Temple and Schur bounds for V₄ as a square with coupled diagonals

All 4 sites are V⁴⁺ (s = 1/2). H = Σ J Sᵢ·Sⱼ over 6 bonds (model values, cm⁻¹):
J = 110 on 1–4
J = 100 on 2–3
J = 90 on 1–2
J = 70 on 3–4
J = 20 on 1–3, 2–4
Bound E(S), the lowest energy of total spin S, and find the ground state's spin.

Bounds are rounded outwards (lower ones down, upper ones up), and the terms of Schur's sum are rounded up. Errors and differences come from the printed numbers.

With S(…) summing spins, H is H₀ = 20 S₁·S₃ + 20 S₂·S₄ + 90 S(1,3)·S(2,4) plus V = 20 S₁·S₄ + 10 S₂·S₃ − 20 S₃·S₄. If S(1,3) and S(2,4) have spins a and b, H₀ has Kambe's levels ε = −35 a(a+1) − 35 b(b+1) + 45 S(S+1) − 30. Piece by piece,
  20 S₁·S₄ ≥ −20×(1/2)×(1/2 + 1) = −15
  10 S₂·S₃ ≥ −10×(1/2)×(1/2 + 1) = −7.5
  −20 S₃·S₄ ≥ −20×(1/2)×(1/2) = −5
So V ≥ −15 − 7.5 − 5 = −27.5.

By Weyl, a sector's nth level is at least its nth ε − 27.5; ρ is this bound for n = 2. Its first Kambe state has ⟨H⟩ = η ≥ E, where each bond of V adds J × projection factors × the dot product of the groups it joins. V's squared elements w to other states follow from 6j symbols, and only nonzero ones are listed. Temple gives E ≥ η − Σw/(ρ − η) if η < ρ. The Schur complement gives E ≥ L if L < ρ and Σ w/(ε − 27.5 − L) ≤ η − L.

S = 1, 3 multiplets: (a, b) = (1, 1) at ε = −80, (0, 1) at −10, (1, 0) at −10.
  η = −80 + 20×(1/2)×(1/2)×(−1) + 10×(1/2)×(1/2)×(−1) − 20×(1/2)×(1/2)×(−1) = −82.5, and ρ = −37.5.
  To (0, 1) at −10: w = (20 − 10 + 20)²×1/8 = 112.5
  To (1, 0) at −10: w = (20 − 10 − 20)²×1/8 = 12.5
  Temple: E ≥ −82.5 − 125/45 ≥ −85.28.
  Schur: L = −85.13 works, as 112.5/47.63 + 12.5/47.63 ≤ 2.362 + 0.263 = 2.625 ≤ 2.63.

S = 0, 2 multiplets: (a, b) = (1, 1) at ε = −170, (0, 0) at −30.
  η = −170 + 20×(1/2)×(1/2)×(−2) + 10×(1/2)×(1/2)×(−2) − 20×(1/2)×(1/2)×(−2) = −175, and ρ = −57.5.
  To (0, 0) at −30: w = (20 + 10 + 20)²×3/16 = 468.75
  Temple: E ≥ −175 − 468.75/117.5 ≥ −178.99.
  Schur: L = −178.87 works, as 468.75/121.37 ≤ 3.863 ≤ 3.87.

Diagonalization certifies −84.062 ≤ E(1) ≤ −84.061. Errors from that upper end, relative to η − E ≈ −82.5 + 84.061 = 1.561, with Schur and Ritz keeping the lowest Kambe states exactly:
  Weyl: ≥ −107.5 (1502%)
  Temple: ≥ −85.28 (78%)
  1 state: ≥ −85.13 (68%), ≤ −82.5 (100%)
Second-order perturbation theory, −82.5 − 112.5/70 − 12.5/70 ≈ −84.29, is too low by 15% of η − E.

For other spins Weyl gives E(2) ≥ 72.5 from (1, 1). So S = 0 is lowest, by between −84.062 + 175 = 90.938 and −84.061 + 178.87 = 94.809 cm⁻¹.